Random pinning in a harmonic anisotropic triangular lattice: the zero-point energy

Atoms of mass 1 on the infinite anisotropic triangular lattice (parallel chains, joined by zigzag bonds) have one displacement x each. A site has 2 chain bonds and 4 zigzag bonds. A bond costs ½K(x_i − x_j)², with K = 1 (chain) and 3 (zigzag), and each site has a tether x². Independently, with probability 3/4, each tether has its stiffness multiplied by 16.
Bound the quantum ground-state energy per atom, e, with ħ = 1.

Bounds and ranges, including those in percent, are rounded outwards (lower ends down, upper ends up). Gaps and other percentages come from the printed bounds.

Let ξ = 1 or 16 be the factor on a tether's stiffness, so that ξ_k = ⟨ξᵏ⟩ = 49/4, 769/4, 12289/4, 196609/4. With D the force-constant matrix in mass-weighted coordinates, e = ½ tr √D per atom. This is 1.952137 to 1.952138 if every ξ = 1, and 3.383205 to 3.383206 if every ξ = 16. It is jointly concave in the ξ's and, as a trace norm, jointly convex in their square roots. By Jensen's inequality, the uniform crystal with ξ = 49/4 gives e ≤ 3.092, and that with ξ = 169/16 = ⟨√ξ⟩² gives e ≥ 2.951. Raising one ξ lowers D^(−1/2), and with it the slope of e in any other, so e is also concave in the probability. Two pure domains thus give e ≥ 1/4 × 1.952137 + 3/4 × 3.383205 ≥ 3.025.

At most μ₀ = 1 mode per atom can have ω > 0. The moments μ_k = tr Dᵏ per atom are sums over closed walks on the atoms. Staying has the weight (14 + 2ξ)/m, and stepping along a bond −K/m. Using one tether j times brings a factor ξ_j:
μ₁ = 14 + 2ξ₁ = 77/2
μ₂ = 234 + 56ξ₁ + 4ξ₂ = 1689
μ₃ = 4232 + 1404ξ₁ + 168ξ₂ + 8ξ₃ = 78307
μ₄ = 80410 + 33856ξ₁ + 5312ξ₂ + 304ξ₁² + 448ξ₃ + 16ξ₄ = 3724801

Now 2e sums ω over the modes, and μ_k sums ω²ᵏ. By Hölder's inequality, e ≤ ½√(μ₀μ₁) ≤ 3.1025 and e ≥ ½√(μ₁³/μ₂) ≥ 2.9063. Polynomials that are nonnegative for ω ≥ 0 and have no odd power beyond ω, summed over the modes, do better:
(ω − 4)²(ω − 7)²(ω² + 22ω + 149) = ω⁶ − 158ω⁴ + 13605ω² − 74536ω + 116816 ≥ 0, so 149072e ≤ 116816μ₀ + 13605μ₁ − 158μ₂ + μ₃, or e ≤ 3.0325.
ω(ω − 5)²(ω − 7)²(179ω³ + 4296ω² + 37081ω + 120960) = 179ω⁸ − 27717ω⁶ + 1642929ω⁴ − 56182175ω² + 148176000ω ≥ 0, so 296352000e ≥ 56182175μ₁ − 1642929μ₂ + 27717μ₃ − 179μ₄, or e ≥ 3.0092.

Such polynomials with n double roots need the moments up to μ_2n, and the best roots are Gauss nodes. The moments are exact, from an expansion in the fluctuations of ξ with the listed number of terms.
n | μ_2n/μ_(2n−1) | terms | e ≥ | e ≤ | gap/upper bound | seconds from n − 1 to n
2 | 47.6 | 32 | 3.0122 | 3.0324 | 0.67% | 0.003
3 | 48.8 | 116 | 3.02768 | 3.02988 | 0.073% | 0.004
4 | 49.6 | 398 | 3.02909 | 3.02964 | 0.018% | 0.006
5 | 50.2 | 1310 | 3.029523 | 3.029593 | 0.0023% | 0.01
6 | 50.7 | 4235 | 3.029569 | 3.029589 | 0.00066% | 0.04
7 | 51.1 | 13442 | 3.029584 | 3.029588 | 0.00013% | 0.1
In all, 3.029584 ≤ e ≤ 3.029588.

The random mixture lies 0.137% to 0.138% above two pure domains. At other probabilities, with n = 11:
probability | μ₁ | μ₂ | e ≥ | e ≤ | excess over domains
0.1 | 19 | 480 | 2.097706 | 2.097711 | 0.117% to 0.118%
0.25 | 23.5 | 759 | 2.314743 | 2.314745 | 0.209% to 0.210%
0.5 | 31 | 1224 | 2.673606 | 2.673607 | 0.222% to 0.223%
0.9 | 43 | 1968 | 3.242016 | 3.242017 | 0.059% to 0.060%